The electron repulsion of GaSe from energy bounds alone

GaSe has a bond of 2.23 Å, with z pointing from Ga to Se. Ĥ is the Coulomb Hamiltonian of 9 electrons (56 more are frozen) in 8 orbitals: 13σ² 14σ² 7π⁴ 15σ¹ of Hartree–Fock (ROHF) in cc-pVTZ, and the 3 virtual combinations closest to the STO-3G space. Its rounded integrals define a finite-basis problem, not the continuum one. Energies are in mEh, with totals counted from E(ROHF) = −4323.192 Eh. The spin-averaged Fock levels are 13σ −836 (83% on Se), 14σ −470 (56% on Ga), 7π −330 (86% on Se), 15σ −200 (71% on Ga), 8π 112 (87% on Ga) and 16σ 338 (58% on Ga). Percentages are uncertified weights of orbitals on atoms and, below, of vectors in excitations i → a of the ROHF determinant (only the largest are listed).

ψ is the lowest of 616 ²A₁ states (in C₂v), and A is the electron repulsion, Σ1/r_ij over pairs of the 9 active electrons (in Eh). Operators are projected on these states. Enclose ⟨A⟩ in ψ from the concavity of the lowest energy of Ĥ + λA, using a sharp floor under the second level and these trial states, found anew at each λ in fixed orbitals: configuration interaction truncated by excitation rank. Bounds are rounded outwards. Widths are taken from the printed bounds; other table entries, intermediate steps and diagnostics use unrounded values.

As exceptions, the worked example's bounds on ⟨A⟩, its δ, each λ* and ratios quoted in the text come from the printed numbers. The Ritz bound U is rounded up, and Temple's L down.

The ROHF value is 11.1. A's spectrum lies between A₋ = 9.21 and A₊ = 13.15. With ψ as a trial state, the lowest ²A₁ level of Ĥ + λ(A − 11.09) obeys E₀(λ) ≤ E₀(0) + λ(⟨A⟩ − 11.09). So ⟨A⟩ is enclosed by a Ritz bound U ≥ E₀(0) and Temple's L = E − σ²/(β − E) ≤ E₀(±λ), where E and σ are a trial state's mean energy and spread. β is the second level (at λ = 0, 62% 14σ → 15σ) rounded down, and is proved by an untimed Cholesky factorization after lifting the lowest state. λ is in mEh per Eh.

CISDT (258 functions) has U = −50.77. At λ = 100, L = −75.462 − 49.676²/(41 + 75.462) ≈ −96.66, so ⟨A⟩ ≥ 11.09 + (−96.66 + 50.77)/100 ≈ 10.63. At λ = −100, L = −46.732 − 23.178²/(105 + 46.732) ≈ −50.28, so ⟨A⟩ ≤ 11.09 + (−50.77 + 50.28)/100 ≈ 11.09.
λ | E | σ | β | L | ⟨A⟩
−500 | −285.50 | 16.3 | 4 | −286.42 | ≤ 11.57
−200 | −65.63 | 17.6 | 114 | −67.35 | ≤ 11.18
−100 | −46.73 | 23.2 | 105 | −50.28 | ≤ 11.09
−50 | −46.03 | 28.9 | 94 | −51.99 | ≤ 11.12
−20 | −48.24 | 32.8 | 86 | −56.28 | ≤ 11.37
0 | −50.77 | 35.6 | 80 | −60.47 | –
20 | −54.13 | 38.4 | 73 | −65.74 | ≥ 10.34
50 | −60.66 | 42.7 | 62 | −75.54 | ≥ 10.59
100 | −75.46 | 49.7 | 41 | −96.66 | ≥ 10.63
200 | −118.88 | 61.9 | −11 | −154.39 | ≥ 10.57
500 | −342.73 | 84.4 | −221 | −401.31 | ≥ 10.38

Summed over excited states, the uncertified curvature −E₀″(0) is χ = 2×0.0582²/132 (62% 14σ → 15σ) + 2×0.0880²/220 (74% 7π → 8π) + 2×0.306²/262 (62% 7π → 8π) + 2×0.450²/437 (61% 15σ → 16σ) + … ≈ 0.00210. If the uncertainty δ = U − L(0) = 9.70 and χ stayed constant, ±λ would give a width of 2δ/λ + χλ, which is least, 0.40, at λ* = √(19.40/0.00210) ≈ 96. Of the actual 0.46, rounding aside, about 50% comes from the errors of L, 46% from curvature and the rest from the error of U. Upper bounds E cannot replace L: doing so at λ = ±2 would claim [10.9408, 10.9449], and miss the true 10.9357.

For each trial space, trying round λ in a range set by λ*, the excitation gap and A's spread, and with the width in units of 0.156, the distance from ROHF's 11.092 to the uncertified true 10.936:
trial | dimension | ms each | δ | λ* | best λ tried | lower | upper | width
ROHF | 1 | <0.1 | 500 | 690 | 100, −200 | A₋ | A₊ | 25
CIS | 12 | 0.3 | 360 | 590 | 500, −200 | A₋ | 11.7 | 16
CISD | 79 | 0.4 | 41 | 200 | ±200 | 10.36 | 11.29 | 6.0
CISDT | 258 | 3 | 9.7 | 96 | ±100 | 10.63 | 11.09 | 2.9
CISDTQ | 478 | 12 | 1.5 | 38 | ±50 | 10.84 | 11.02 | 1.2
CISDTQ5 | 588 | 20 | 0.021 | 4.5 | ±5 | 10.926 | 10.946 | 0.13
CISDTQ56 | 614 | 24 | 0.00042 | 0.63 | ±0.5 | 10.9342 | 10.9371 | 0.019

From CISDT to CISDTQ56, δ shrinks 23000-fold and the width 160-fold. The ROHF value, 11.09179, is first excluded by CISDT, and CISDTQ56 proves that correlation in this space lowers ⟨A⟩ by 0.1546 to 0.1576 Eh.

Varying Ga–Se, with new orbitals but λ kept near its best value above, CISDTQ56 gives:
Ga–Se | ROHF value | β − U | δ | λ | lower | upper
1.90 Å | 11.54 | 168 | 0.00026 | ±0.5 | 11.3935 | 11.3955
2.23 Å | 11.09 | 132 | 0.00042 | ±0.5 | 10.9342 | 10.9371
2.60 Å | 10.59 | 115 | 0.00017 | ±0.5 | 10.4978 | 10.4998
3.00 Å | 10.24 | 121 | 2.8×10⁻⁵ | ±0.5 | 10.1302 | 10.1316
3.60 Å | 9.87 | 91 | 7.4×10⁻⁷ | ±0.5 | 9.7549 | 9.7564

So ⟨A⟩ falls at each step from 1.90 Å to 3.60 Å.